Random springs in a harmonic zigzag chain: the zero-point energy

Atoms of mass 1 on the infinite zigzag chain (short bonds join i to i + 1, and long bonds i to i + 2) have one displacement x each. A site has 2 short bonds and 2 long bonds. A bond costs ½K(x_i − x_j)², with K = 2 (short) and 1 (long). Independently, with probability 2/3, each long bond has its stiffness multiplied by 9.
Bound the quantum ground-state energy per atom, e, with ħ = 1.

Bounds and ranges, including those in percent, are rounded outwards (lower ends down, upper ends up). Gaps and other percentages come from the printed bounds.

Let ξ = 1 or 9 be the factor on a long bond's stiffness, so that ξ_k = ⟨ξᵏ⟩ = 19/3, 163/3, 1459/3, 13123/3. With D the force-constant matrix in mass-weighted coordinates, e = ½ tr √D per atom. This is 1.14451 to 1.14457 if every ξ = 1, and 2.19047 to 2.19055 if every ξ = 9. It is jointly concave in the ξ's and, as a trace norm, jointly convex in their square roots. By Jensen's inequality, the uniform crystal with ξ = 19/3 gives e ≤ 1.915, and that with ξ = 49/9 = ⟨√ξ⟩² gives e ≥ 1.812. Raising one ξ lowers D^(−1/2), and with it the slope of e in any other, so e is also concave in the probability. Two pure domains thus give e ≥ 1/3 × 1.14451 + 2/3 × 2.19047 ≥ 1.841.

At most μ₀ = 1 mode per atom can have ω > 0. The moments μ_k = tr Dᵏ per atom are sums over closed walks on the springs. Staying on one has the weight K(1/m_i + 1/m_j), and stepping to another at the same atom ±K/m. Using one long bond j times brings a factor ξ_j:
μ₁ = 4 + 2ξ₁ = 50/3
μ₂ = 24 + 16ξ₁ + 4ξ₂ + 2ξ₁² = 3806/9
μ₃ = 160 + 120ξ₁ + 48ξ₂ + 24ξ₁² + 8ξ₃ + 12ξ₁ξ₂ = 37532/3
μ₄ = 1120 + 896ξ₁ + 448ξ₂ + 224ξ₁² + 128ξ₃ + 192ξ₁ξ₂ + 16ξ₄ + 32ξ₁ξ₃ + 18ξ₂² + 4ξ₁²ξ₂ = 10768930/27

Now 2e sums ω over the modes, and μ_k sums ω²ᵏ. By Hölder's inequality, e ≤ ½√(μ₀μ₁) ≤ 2.0413 and e ≥ ½√(μ₁³/μ₂) ≥ 1.6543. Polynomials that are nonnegative for ω ≥ 0 and have no odd power beyond ω, summed over the modes, do better:
(ω − 3)²(ω − 6)²(ω² + 18ω + 99) = ω⁶ − 108ω⁴ + 6075ω² − 26244ω + 32076 ≥ 0, so 52488e ≤ 32076μ₀ + 6075μ₁ − 108μ₂ + μ₃, or e ≤ 1.9084.
ω(ω − 4)²(ω − 6)²(31ω³ + 620ω² + 4444ω + 12000) = 31ω⁸ − 3368ω⁶ + 137968ω⁴ − 3200256ω² + 6912000ω ≥ 0, so 13824000e ≥ 3200256μ₁ − 137968μ₂ + 3368μ₃ − 31μ₄, or e ≥ 1.7913.

Such polynomials with n double roots need the moments up to μ_2n, and the best roots are Gauss nodes. The moments are exact, from an expansion in the fluctuations of ξ with the listed number of terms.
n | μ_2n/μ_(2n−1) | terms | e ≥ | e ≤ | gap/upper bound | seconds from n − 1 to n
2 | 31.9 | 36 | 1.800 | 1.903 | 5.4% | 0.002
3 | 34.2 | 130 | 1.833 | 1.881 | 2.6% | 0.002
4 | 35.4 | 444 | 1.8433 | 1.8715 | 1.5% | 0.003
5 | 36.1 | 1438 | 1.8492 | 1.8672 | 0.96% | 0.007
6 | 36.6 | 4320 | 1.8526 | 1.8652 | 0.68% | 0.02
8 | 37.3 | 36018 | 1.8559 | 1.8631 | 0.39% | 0.2
10 | 37.7 | 282072 | 1.8575 | 1.8622 | 0.25% | 2
12 | 38.0 | 2126052 | 1.8584 | 1.8617 | 0.18% | 17
In all, 1.8584 ≤ e ≤ 1.8617.

The random mixture lies 0.8% to 1.1% above two pure domains. At other probabilities, with n = 11:
probability | μ₁ | μ₂ | e ≥ | e ≤ | excess over domains
0.1 | 7.6 | 95.28 | 1.2528 | 1.2576 | 0.2% to 0.7%
0.25 | 10 | 174 | 1.4175 | 1.4224 | 0.8% to 1.2%
0.5 | 14 | 318 | 1.6850 | 1.6895 | 1.0% to 1.4%
0.75 | 18 | 478 | 1.9427 | 1.9463 | 0.7% to 0.9%
0.9 | 20.4 | 581.68 | 2.09189 | 2.09489 | 0.2% to 0.5%